Stretching zero-point energy of XeHXe⁺

Consider the 2 bonds of XeHXe⁺, leaving out all other motion: 1 and 2 are Xe–H (1.889 Å, a = 1.6 Å⁻¹). With Δrᵢ a bond's extension and aᵢ its Morse parameter, let xᵢ = aᵢΔrᵢ ∈ ℝ, pᵢ = −i∂/∂xᵢ and yᵢ = 1 − exp(−xᵢ). Wilson's kinetic matrix and B3LYP/def2-TZVPP force constants, rounded and without couplings under 0.4%, give symmetric matrices g and f. In cm⁻¹, H = p·gp + y·fy, with

p·gp = 43.15(p₁² + p₂²) − 85.64p₁p₂,
y·fy = 9017(y₁² + y₂²) + 12440y₁y₂.

Bound its lowest eigenvalue E. All claims are about this model, not about experiment.

Bounds, including any figure marked "at least" or "at most", are rounded outwards (lower ones down, upper ones up); within lower bounds, ε and d·η/2 are rounded up, and the bonds' energies down, while the full N is shrunk slightly. The percentages below come from the printed numbers.

Uncoupled, each bond would be a Morse oscillator with energy √(gᵢᵢfᵢᵢ) − gᵢᵢ/4, in all 2·612.978 = 1225.956. Since |2gᵢⱼpᵢpⱼ| ≤ ε(gᵢᵢpᵢ² + gⱼⱼpⱼ²) for ε = |gᵢⱼ|/√(gᵢᵢgⱼⱼ), and likewise for f, paying for the cross terms leaves the shares (0.007, 0.007) of the gᵢᵢ and (0.31, 0.31) of the fᵢᵢ. So E ≥ 2·28.98 = 57.96, and with one quantum in bond 1 the next level is at least 115.47.

Completing a square with any vector field F(x) gives p·gp ≥ div F − F·g⁻¹F. Take F = N(y − η) for a matrix N with diagonal d, so that div F = Σdᵢ(1 − yᵢ), and put η = f⁻¹d/2. What remains is a quadratic form, and

E ≥ tr N − d·η/2 whenever f − Nᵀg⁻¹N ⪰ 0.

For N = diag(70.9, 70.9) that matrix has the pivots 1370, 8.47, and E ≥ 141.8 − 0.17. The choice N = √(gf) makes the matrix vanish. Its trace is half the sum of the harmonic frequencies 141.8, 980.7, which before their rounding is at least 561.27. It has d = (280.64, 280.64) and η = (0.00921, 0.00921), whose unrounded values give d·η/2 ≤ 2.59. A rounded version that passes the test exactly is N = [280.63, −209.73; −209.73, 280.63], which gives 558.6.

From above, take the product of exp(−bᵢ(1 − mᵢ)xᵢ + bᵢyᵢ), with b = (14.46, 14.46) and means ⟨y⟩ = m = (0.0205, 0.0205). Its energy is 611.16 (kinetic) + 610.80 (variances) + 12.81 (m·fm). Ritz's method multiplies it by polynomials in y. Each distance below is to the best opposite bound, 558.68 or 582.8, relative to the anharmonic correction 2.59.

method | bound | distance | time
N diagonal | ≥ 141.63 | 17000% | 20 ms
N full (4 entries) | ≥ 558.68 | 931% | 1 ms
degree 0 (1 function) | ≤ 1234.8 | 26100% | 10 ms
degree 2 (6 functions) | ≤ 865.8 | 11900% | 10 ms
degree 4 (15 functions) | ≤ 752.6 | 7490% | 20 ms
degree 6 (28 functions) | ≤ 700.2 | 5460% | 10 ms
degree 8 (45 functions) | ≤ 661.6 | 3970% | 10 ms
degree 12 (91 functions) | ≤ 620.8 | 2400% | 20 ms
degree 16 (153 functions) | ≤ 605.0 | 1790% | 20 ms
degree 24 (325 functions) | ≤ 590.0 | 1210% | 30 ms
degree 40 (861 functions) | ≤ 582.8 | 931% | 60 ms

Temple's inequality cannot start, since 115.47 is 467 below the trial energy. So 558.68 ≤ E ≤ 582.8 for XeHXe⁺, and the uncoupled value is too high by at least 640.

Relative to the diagonal, bonds 1 and 2 are coupled by −0.992 in g and 0.690 in f, and their y's have correlation −0.907 in the Ritz state. Ignoring it costs at most 450 from below (N diagonal) and at most 680 from above (a product).

Gaps and ratios use the printed bounds unless stated. Intermediate decimals and uncertified values are each rounded from full precision. The final lower bound is that of the full N, kept to eight decimals. The rounded N that is printed proves less.